Onsager's bound for 30 fermions with six internal states around a charge 30

In atomic units and in the continuum, 30 fermions of unit mass, each with six internal states, around a fixed charge 30 have H = Σ (pᵢ²/2 − 30/rᵢ) + Σ 1/rᵢⱼ, with 435 pairs. Bound the lowest energy E.

Final and intermediate bounds are rounded outwards (lower ones down, upper ones up), with their coefficients rounded in the safe direction. Gaps and percentages come from the printed numbers.

1. Bare shells. The repulsion is positive and can be dropped. The levels −450/n², with 6n² places each, fill as 6, 24, so E ≥ −450·(6 + 24/4) = −5400.

2. Screened shells. Let v = δ/(e^(δr) − 1). Lowering the centrifugal 1/r² to v² + δv makes −30v solvable (Eckart), with levels −(30/n − nδ/2)²/2 for all ℓ < n. Once n²δ ≥ 60 a level counts as 0, which is higher. Their filled sum is at least
S = −3(30 − δ/2)² − 12(15 − δ)² = −5400 + 450δ − 51δ²/4.
A cloud with potential Q(1/r − v) turns p²/2 − 30/r into Q/30 of the screened operator plus 1 − Q/30 of the bare one, and each is filled separately.

3. One kernel for everything. The kernel w = 1/r − v has a positive Fourier transform (Mathieu's inequality), and w(0) = δ/2. So the w-energy of 30 unit charges and a central −Q, self-energies included, isn't negative: Σ 1/rᵢⱼ ≥ QΣ w(rᵢ) − (30 + Q²)δ/4. Here and below, the rows show the best Q from a scan of integers, and a few others.
Q = 15: E ≥ (1/2)S − (1/2)·5400 − (30/4 + 225/4)δ ≥ −5400 + 161.2δ − 6.375δ², at least −4382 for δ = 13.
Q = 21: E ≥ (7/10)S − (3/10)·5400 − (30/4 + 441/4)δ ≥ −5400 + 197.2δ − 8.925δ², at least −4311 for δ = 11.
Q = 30: E ≥ S − (30/4 + 900/4)δ ≥ −5400 + 217.5δ − 12.75δ², at least −4473 for δ = 8.5.

4. Onsager's inequality. The kernel (1 − e^(−μr))/r < 1/r is positive definite, and completing its square about a potential u(r)/r with u(0) = 0 gives Σ 1/rᵢⱼ ≥ Σ u(rᵢ)/rᵢ − ½∫(u′² + u″²/μ²)dr − 15μ. For u = Q(1 − rv) the integral term is Q²(δ + δ³/(5μ²))(15 − π²)/36, and (15 − π²)/36 < 1/7. The best μ/δ is near (2Q²/525)^(1/3).
Q = 15, μ = 0.95δ: E ≥ (1/2)S − (1/2)·5400 − (225/7 + 225/(35·0.95²) + 30·0.95/2)δ ≥ −5400 + 171.4δ − 6.375δ², at least −4250 for δ = 13.
Q = 22, μ = 1.2δ: E ≥ (11/15)S − (4/15)·5400 − (484/7 + 484/(35·1.2²) + 30·1.2/2)δ ≥ −5400 + 233.2δ − 9.35δ², at least −3948 for δ = 12.
Q = 30, μ = 1.5δ: E ≥ S − (900/7 + 900/(35·1.5²) + 30·1.5/2)δ ≥ −5400 + 287.5δ − 12.75δ², at least −3781 for δ = 11.

5. A trial state. For this bound, take the filling 1s⁶ 2p¹⁸ 2s⁶, which needn't be the atom's own. Average over determinants and drop exchange. By Newton's theorem each pair repels by at most ⟨1/r⟩ of its later member, so each subshell sees a point charge Z* and can be hydrogenic. Within a nodeless one there is a further factor 1 − C(4n, 2n)/16ⁿ, at most 5/8 for 1s and 0.73 for 2p. Some combination of hydrogenic 1s and 2s is orthogonal to the 1s already chosen, and serves as 2s with energy at most −Z*²/8.
1s⁶: Z* = 30 − 2.5·5/8 = 28.4375, energy −6·28.4375²/2 ≤ −2426
2p¹⁸: Z* = 30 − 6 − 8.5·0.73 = 17.795, energy −18·17.795²/8 ≤ −712
2s⁶: Z* = 30 − 24 − 2.5 = 3.5, energy −6·3.5²/8 ≤ −9.1
The sum is −3147.1, and rounding up, E ≤ −3147.

Result: −3781 ≤ E ≤ −3147. Relative to the trial state's total binding, 3147, the gaps are 71.6% (no repulsion), 37.0% (Onsager, one kernel) and 20.1% (Onsager). Screening with Q = 30 closes 71.9% of the first gap.

Uncertified slack: at Q = 30 and δ = 11 the true one-particle levels are 1s⁶ −300.1, 2s⁶ −8.0, 2p¹⁸ −1.1. They sum to about −1868, against S ≈ −1993, so step 2 loses 125. A numerical mean field with exchange gives −3259, which is 112 below the trial bound. That leaves 397 of the gap 634 to Onsager's step and that estimate's own error.

Second case. 30 fermions of unit mass, each with six internal states, around a fixed charge 36 have H = Σ (pᵢ²/2 − 36/rᵢ) + Σ 1/rᵢⱼ, with 435 pairs.

1. Bare shells. The levels −648/n², with 6n² places each, fill as 6, 24, so E ≥ −648·(6 + 24/4) = −7776.

2. Screened shells. Their filled sum is at least
S = −3(36 − δ/2)² − 12(18 − δ)² = −7776 + 540δ − 51δ²/4.

3. Onsager's inequality. The kernel (1 − e^(−μr))/r < 1/r is positive definite, and completing its square about a potential u(r)/r with u(0) = 0 gives Σ 1/rᵢⱼ ≥ Σ u(rᵢ)/rᵢ − ½∫(u′² + u″²/μ²)dr − 15μ. The best μ/δ is near (2Q²/525)^(1/3).
Q = 15, μ = 0.95δ: E ≥ (5/12)S − (7/12)·7776 − (225/7 + 225/(35·0.95²) + 30·0.95/2)δ ≥ −7776 + 171.4δ − 5.313δ², at least −6394 for δ = 16.
Q = 22, μ = 1.2δ: E ≥ (11/18)S − (7/18)·7776 − (484/7 + 484/(35·1.2²) + 30·1.2/2)δ ≥ −7776 + 233.2δ − 7.792δ², at least −6032 for δ = 15.
Q = 30, μ = 1.5δ: E ≥ (5/6)S − (1/6)·7776 − (900/7 + 900/(35·1.5²) + 30·1.5/2)δ ≥ −7776 + 287.5δ − 10.63δ², at least −5835 for δ = 14.
Q = 34, μ = 1.6δ: E ≥ (17/18)S − (1/18)·7776 − (1156/7 + 1156/(35·1.6²) + 30·1.6/2)δ ≥ −7776 + 307.9δ − 12.05δ², at least −5810 for δ = 13.

4. A trial state.
1s⁶: Z* = 36 − 2.5·5/8 = 34.4375, energy −6·34.4375²/2 ≤ −3557
2p¹⁸: Z* = 36 − 6 − 8.5·0.73 = 23.795, energy −18·23.795²/8 ≤ −1273
2s⁶: Z* = 36 − 24 − 2.5 = 9.5, energy −6·9.5²/8 ≤ −67
The sum gives E ≤ −4897.

Result: −5810 ≤ E ≤ −4897. Relative to the trial state's total binding, 4897, the gaps are 58.8% (no repulsion) and 18.6% (Onsager). Screening with Q = 34 closes 68.3% of the first gap.

Uncertified slack: at Q = 34 and δ = 13 the true one-particle levels are 1s⁶ −446.9, 2s⁶ −20.1, 2p¹⁸ −10.4. They sum to about −2989, against (17/18)S − (1/18)·7776 ≈ −3181, so step 2 loses 192. A numerical mean field with exchange gives −5092, which is 195 below the trial bound. That leaves 526 of the gap 913 to Onsager's step and that estimate's own error.